A spin glass with unequal bonds on the honeycomb lattice, repeating every 32 sites

The infinite honeycomb lattice consists of the integer points (x, y) with x − y not divisible by 3, with metric R² = x² + xy + y². Spins σ = ±1 have H = −Σ J σσ′, with bonds on the pairs at R² = 1. The couplings have periods (4,4) and (−4,8). A cell's sites are a (1,0), b (0,1), c (2,1), d (0,2), e (1,2), f (3,2), g (−1,3), h (1,3), i (2,3), j (4,3), k (−1,4), l (0,4), m (2,4), n (3,4), o (−2,5), p (0,5), q (1,5), r (3,5), s (−2,6), t (−1,6), u (1,6), v (2,6), w (−3,7), x (−1,7), y (0,7), z (2,7), A (−2,8), B (0,8), C (1,8), D (−1,9), F (1,9), G (0,10). Two letters name a bond, which may cross into the next cell. Unless listed, J = 1.

Sample 1: J = −1 on fG, ko, rv, st, sw, uv, xA, FG; J = −2 on hi; J = 2 on br, fD, kl, qu, BD; J = 3 on aw, cA, fi, gk, im, jn, lp, tx.
Sample 2: J = −1 on bd, cD; J = −2 on gz, BC; J = 2 on aw, cA, de, fi, jG, mq, nr, os, pt, rv, sw, uv, BD, CF, FG; J = −3 on dg, hl, oF; J = 3 on ab, aA, vz, zC.
Sample 3: J = −1 on br, ce, fG, rv, st, yB; J = −2 on eh, fi, mq, CF; J = 2 on ko, mn, sw; J = −3 on cA, im, kl; J = 3 on de, lp, oF, uv, uy, xy, zC, BC.
Sample 4: J = −1 on ab, hi, hl, jn, lp, oF, pq, uv; J = −2 on gk, jG, kl, uy; J = 2 on eh, fi, gz, mn, rv, vz, xy; J = −3 on fG, BD; J = 3 on ce, cA, dg, fD, jw, mq, pt, qu, st, tx, BC, CF, FG.

Bound each sample's ground-state energy per cell, E₀, over all configurations of the infinite lattice.

Per cell, E = −S + 2W, where S is the sum of the strengths |J|, and W is that sum over the broken (positive) terms. A loop with a negative product of J is frustrated: it must break a bond. If such loops are weighted so that those through each term add to at most its strength, their total weight is at most W. Those tried here repeat no letter, and loops must close in the infinite lattice.

Sample 1 has S = 70. Its shortest candidates have 6 terms (awstxA, bdgzvr, cAxyBD, cehifD, fimnjG, gkoFCz, himqpl, uvzCBy), and the best weights give W ≥ 11/2. Breaking aA, cD, fG, hl in every cell and gz, vz, zC in 1/2 of the cells would pay for these, but gives abdecAxtsw no break. Allowing up to 10, 12 terms (38, 58 candidates) gives 11/2, 6.
The certificate puts weight 1 on awstxA, cehifD, fimnjG, himqpl; 1/2 on bdgzvr, gkoFCz, uvzCBy, bdgkoFCByuvr. So E₀ ≥ −70 + 2·6 = −58.
Setting σ = +1 only on o, s, v, F breaks fG, hi, vz, xA, CF, so W = 6 and E₀ = −58. The shortest loops proved 92% of W. A ground state can break terms with spare strength only at zero density, and here these are ab, aw, br, cA, de, fi, fD, gk, im, jn, jw, kl, lp, nr, os, pt, qu, tx, xy, BD, FG.

Sample 2 has S = 79. Its shortest candidates have 6 terms (abdecA, bdgzvr, cAxyBD, cehifD, fDBCFG, himqpl, jwsoFG, uvzCBy), and the best weights give W ≥ 5.
The certificate puts weight 1 on bdgzvr, fDBCFG, himqpl, jwsoFG, uvzCBy. So E₀ ≥ −79 + 2·5 = −69.
Setting σ = +1 only on a, b, c, d, e, h, B, D, G, and reversing all spins with each step of (4,4) or (−4,8), breaks bd, hi, yB, FG, so W = 5 and E₀ = −69.

Sample 3 has S = 77. Its shortest candidates have 6 terms (abrnjw, awstxA, cehifD, fimnjG, gkoFCz, uvzCBy), and the best weights give W ≥ 5.
The certificate puts weight 1 on awstxA, cehifD, fimnjG, gkoFCz, uvzCBy. So E₀ ≥ −77 + 2·5 = −67.
Setting σ = −1 only on c, h, i, j, l, p, q, t, u, v, x, y, F, G, and reversing all spins with each step of (4,4), breaks cD, gz, jn, vz, xA, so W = 5 and E₀ = −67.

Sample 4 has S = 89. Its shortest candidates have 6 terms (abdecA, cAxyBD, cehifD, dehlkg, fimnjG, mnrvuq), and the best weights give W ≥ 4.
The certificate puts weight 1 on cehifD, dehlkg, fimnjG, mnrvuq. So E₀ ≥ −89 + 2·4 = −81.
Setting σ = +1 only on b, d, f, g, i, j, l, m, q, u, D, and reversing all spins with each step of (4,4), breaks cD, de, mn, so W = 4 and E₀ = −81.

All this took 0.4 s, with the cell's loops already listed.